The spin of five strongly repelling electrons on a six-site cluster with nine bonds

The six sites have one orbital each, and the nine bonds are 1–2–3–4–5–6, 1–5, 1–6, 3–6 and 4–6. The Hamiltonian is H = −t Σ hᵢⱼ + U Σ nᵢ↑nᵢ↓, where hᵢⱼ = Σσ (c†ᵢσ cⱼσ + h.c.) hops along a bond. Here t = 1, so energies are in units of t.

This finite Hubbard model holds five electrons, and E(S) is its lowest energy with total spin S. Which spin does the ground state have at large U, and from which U on can that be proved?

Each U that suffices for the proof is rounded up, as are bounds marked ≤. Ratios come from the printed numbers.

The one-electron levels are −3.1149, −0.7459, −0.6180, 0.8608, 1.6180 and 2. The fully polarized state fills the lowest five, for an energy of −2.0000 at any U. There is one hole, and the product of the matrix elements −t is negative around the loop through sites 1, 5 and 6, so Nagaoka's sign condition fails. Let T be the hopping, P project on states with no doubly occupied site, and Q = 1 − P. At U = ∞ only PTP is left.

S | multiplets in P | in Q | lowest of T | lowest of PTP
1/2 | 30 | 180 | −8.3396 | −2.7555
3/2 | 24 | 60 | −6.7329 | −2.5800
5/2 | 6 | 0 | −2.0000 | −2.0000

The doublet wins at U = ∞, and since that state feels no repulsion, its energy E* ≈ −2.7555 is an upper bound at every U. For another spin, let γ be the height of PTP above E*, and κ the depth of T below E*, so that Q(H − E*)Q ≥ U − κ. With B = QTP, the Schur complement shows that this spin lies above E* once U > κ + ‖B(PTP − E*)⁻¹B†‖, and more crudely once U > κ + ‖B‖²/γ. For S = 3/2 the crude value is about 3.9774 + 13.40/0.1755. Keeping all of QHQ gives the exact U at which the spin passes E*. Each value is rounded up and verified (<0.01 s in all), and covers every larger U. S = 5/2 has no states in Q, and stays above E*.

S | κ | γ | ‖B‖² | U that suffices: crude | with the resolvent | with all of QHQ
3/2 | 3.9774 | 0.1755 | 13.40 | 80.4 | 77.4 | 72.2

So the ground state is a doublet for every U ≥ 72.2. The crude test asks for 1.11 times that, and the resolvent for 1.07 times. The doublet's own energy is lower at finite U, and an upper bound found at one U holds for all smaller U. Using it in place of E* extends the proof a step at a time.

from U | E(1/2) ≤ | first other spin to reach it | proved down to U
72.2 | −2.9821 | 3/2 | 30.9
30.9 | −3.2769 | 3/2 | 17.3
17.3 | −3.6580 | 3/2 | 10.6
10.6 | −4.1460 | 3/2 | 6.64
6.64 | −4.7625 | 3/2 | 4.05
4.05 | −5.5217 | 3/2 | 2.11
2.11 | −6.5564 | 3/2 | 0.27
0.27 | −8.0692 | none | 0

Together these prove S = 1/2 for all U ≥ 0. Uncertified values of E(S) − E*, for the spins that depend on U, are:

U | S = 1/2 | S = 3/2
2 | −3.875 | −2.817
5 | −2.435 | −1.737
10 | −1.460 | −0.952
20 | −0.789 | −0.431
50 | −0.326 | −0.076
100 | −0.164 | 0.048
200 | −0.082 | 0.112

Other electron numbers N < 6 go the same way.

N | E* | other S | κ | γ | ‖B‖² | U with the resolvent | with all of QHQ
2 | −4.9638 (S = 0) | 1 | −1.1030 | 1.1030 | 0.00 | 0 | 0
3 | −4.9685 (S = 1/2) | 3/2 | −0.4897 | 0.4897 | 0.00 | 0 | 0
4 | −4.4666 (S = 1) | 0 | 3.2550 | 0.4923 | 18.74 | 34.6 | 28.5
4 | the same | 2 | −0.8486 | 0.8486 | 0.00 | 0 | 0